Testing a trial state with one node for a Coulomb-plus-quadratic potential in two dimensions

(a) A particle in two dimensions has H = −∇² + V with V = r²/2 − 6/r (ħ²/2m = 1). E₀ < E₁ < … are its levels with angular momentum ℓ = 1. Writing ψ = re^(iθ)f(r) makes f a radial function in 4 dimensions, with ∇²f = f″ + 3f′/r and weight r³. The state f = (r − 1)φ with φ = e^(−2r) has as many nodes as the eigenfunction of E₁, and mean energy C. Prove or refute the claim E₁ ≤ C.
(b) E₀ < E₁ < … are its levels with angular momentum ℓ = 2. Writing ψ = r²e^(2iθ)f(r) makes f a radial function in 6 dimensions, with ∇²f = f″ + 5f′/r and weight r⁵. The state f = (r − 5/3)φ with φ = e^(−2r) has as many nodes as the eigenfunction of E₁, and mean energy C. The rest is as in (a).

Bounds are rounded outwards (lower ones down, upper ones up), and C is rounded towards E₁. Gaps and percentages come from the rounded numbers as printed.

(a) The variational principle covers the trial state only if it is orthogonal to the exact lowest state. Here f′/φ = 3 − 2r. Averaging over the normalized φ², ⟨rⁿ⁺¹⟩/⟨rⁿ⟩ = (n + 4)/4, so ⟨1/r⟩ = 4/3, ⟨r⟩ = 1, ⟨r²⟩ = 5/4, ⟨r³⟩ = 15/8 and ⟨r⁴⟩ = 105/32. Then
  norm = ⟨r² − 2r + 1⟩ = 5/4 − 2 + 1 = 1/4
  kinetic = ⟨4r² − 12r + 9⟩ = 5 − 12 + 9 = 2
  potential = ⟨r⁴/2 − r³ + r²/2 − 6r + 12 − 6/r⟩ = 105/64 − 15/8 + 5/8 − 6 + 12 − 8 = −103/64
so C = (2 − 103/64)/(1/4) = 25/16 > 1.56.

Let ξ = P exp(−∫W dr) have one node. States that vanish at ξ's node form a subspace of codimension one, on which Barta's argument works on each side, so E₁ ≥ inf U with U = Hξ/ξ = V + div W − W² + (2WP′ − ∇²P)/P and div W = W′ + 3W/r. W is chosen to cancel the pole, and primes mean d/dr. Take P = r − 1 and W = r/2 + 1. Then
  2WP′ − ∇²P = r + 2 − 3/r = (1 + 3/r)(r − 1)
  V + div W − W² = r²/4 − r + 1 − 3/r
  U = r²/4 − r + 2
  U − 1 = r²/4 − r + 1 = (1/4)(r − 2)² ≥ 0
so E₁ ≥ 1.

A second Ritz value is always an upper bound. Take φ = r^(2/3) e^(−7r/3) and the orthogonal χ = (r − 8/7)φ. Matrix elements are taken as (g, Hh) = ∫(g′h′ + Vgh). Averaging over the normalized φ², ⟨rⁿ⁺¹⟩/⟨rⁿ⟩ = (3n + 16)/14, so ⟨1/r²⟩ = 98/65, ⟨1/r⟩ = 14/13, ⟨r⟩ = 8/7, ⟨r²⟩ = 76/49, ⟨r³⟩ = 836/343 and ⟨r⁴⟩ = 10450/2401. Then
  (φ, Hφ) = ⟨r²/2 + 49/9 − 82/(9r) + 4/(9r²)⟩ = 38/49 + 49/9 − 1148/117 + 392/585 = −27919/9555
  (φ, Hχ) = ⟨r³/2 − 4r²/7 + 49r/9 − 53/3 + 242/(21r) − 32/(63r²)⟩ = 418/343 − 304/343 + 56/9 − 53/3 + 484/39 − 448/585 = 913/1715
  (χ, Hχ) = ⟨r⁴/2 − 8r³/7 + 2689r²/441 − 236r/9 + 757/21 − 6368/(441r) + 256/(441r²)⟩ = 5225/2401 − 6688/2401 + 204364/21609 − 1888/63 + 757/21 − 12736/819 + 512/585 = 39318/156065
  ‖χ‖² = ⟨r² − 16r/7 + 64/49⟩ = 76/49 − 128/49 + 64/49 = 12/49
The Ritz values solve (E + 27919/9555)(E − 6553/6370) = 833569/720300, so E₀ ≤ −2783/2940 − √((75497/38220)² + 833569/720300) < −3.19 and E₁ ≤ −2783/2940 + √((75497/38220)² + 833569/720300) < 1.31. That is less than C, so the claim is true here.

So 1.00 ≤ E₁ ≤ 1.31, a gap of 6.7% of the spacing E₁ − E₀ (4.61). Numerically (uncertified) E₁ ≈ 1.147. On the same scale the lower bound misses it by 3.2%, and the upper by 3.5%.

(b) Here f′/φ = 13/3 − 2r. Averaging over the normalized φ², ⟨rⁿ⁺¹⟩/⟨rⁿ⟩ = (n + 6)/4, so ⟨1/r⟩ = 4/5, ⟨r⟩ = 3/2, ⟨r²⟩ = 21/8, ⟨r³⟩ = 21/4 and ⟨r⁴⟩ = 189/16. Then
  norm = ⟨r² − 10r/3 + 25/9⟩ = 21/8 − 5 + 25/9 = 29/72
  kinetic = ⟨4r² − 52r/3 + 169/9⟩ = 21/2 − 26 + 169/9 = 59/18
  potential = ⟨r⁴/2 − 5r³/3 + 25r²/18 − 6r + 20 − 50/(3r)⟩ = 189/32 − 35/4 + 175/48 − 9 + 20 − 40/3 = −49/32
so C = (59/18 − 49/32)/(29/72) = 503/116 > 4.33.

The isotonic potential V₀ = 49r²/100 − 84/(25r²) has levels eₙ = (7/10)(4n + 18/5). Since
  r²(V − V₀ + 11/4) = r⁴/100 + 11r²/4 − 6r + 84/25 = (75/28)(r − 28/25)² + r⁴/100 + r²/14 ≥ 0
min–max gives E₁ ≥ 133/25 − 11/4 = 257/100.

Take φ = r² e^(−3r) and the orthogonal χ = (r − 5/3)φ. Averaging over the normalized φ², ⟨rⁿ⁺¹⟩/⟨rⁿ⟩ = (n + 10)/6, so ⟨1/r²⟩ = 1/2, ⟨1/r⟩ = 2/3, ⟨r⟩ = 5/3, ⟨r²⟩ = 55/18, ⟨r³⟩ = 55/9 and ⟨r⁴⟩ = 715/54. Then
  (φ, Hφ) = ⟨r²/2 + 9 − 18/r + 4/r²⟩ = 55/36 + 9 − 12 + 2 = 19/36
  (φ, Hχ) = ⟨r³/2 − 5r²/6 + 9r − 36 + 36/r − 20/(3r²)⟩ = 55/18 − 275/108 + 15 − 36 + 24 − 10/3 = 19/108
  (χ, Hχ) = ⟨r⁴/2 − 5r³/3 + 187r²/18 − 54r + 104 − 70/r + 100/(9r²)⟩ = 715/108 − 275/27 + 10285/324 − 90 + 104 − 140/3 + 50/9 = 173/162
  ‖χ‖² = ⟨r² − 10r/3 + 25/9⟩ = 55/18 − 50/9 + 25/9 = 5/18
The Ritz values solve (E − 19/36)(E − 173/45) = 361/3240, so E₀ ≤ 787/360 − √((199/120)² + 361/3240) < 0.50 and E₁ ≤ 787/360 + √((199/120)² + 361/3240) < 3.88. That is less than C, so the claim is true here.

So 2.57 ≤ E₁ ≤ 3.88, a gap of 39% of the spacing E₁ − E₀ (3.33). Numerically (uncertified) E₁ ≈ 3.720. On the same scale the lower bound misses it by 35%, and the upper by 4.8%.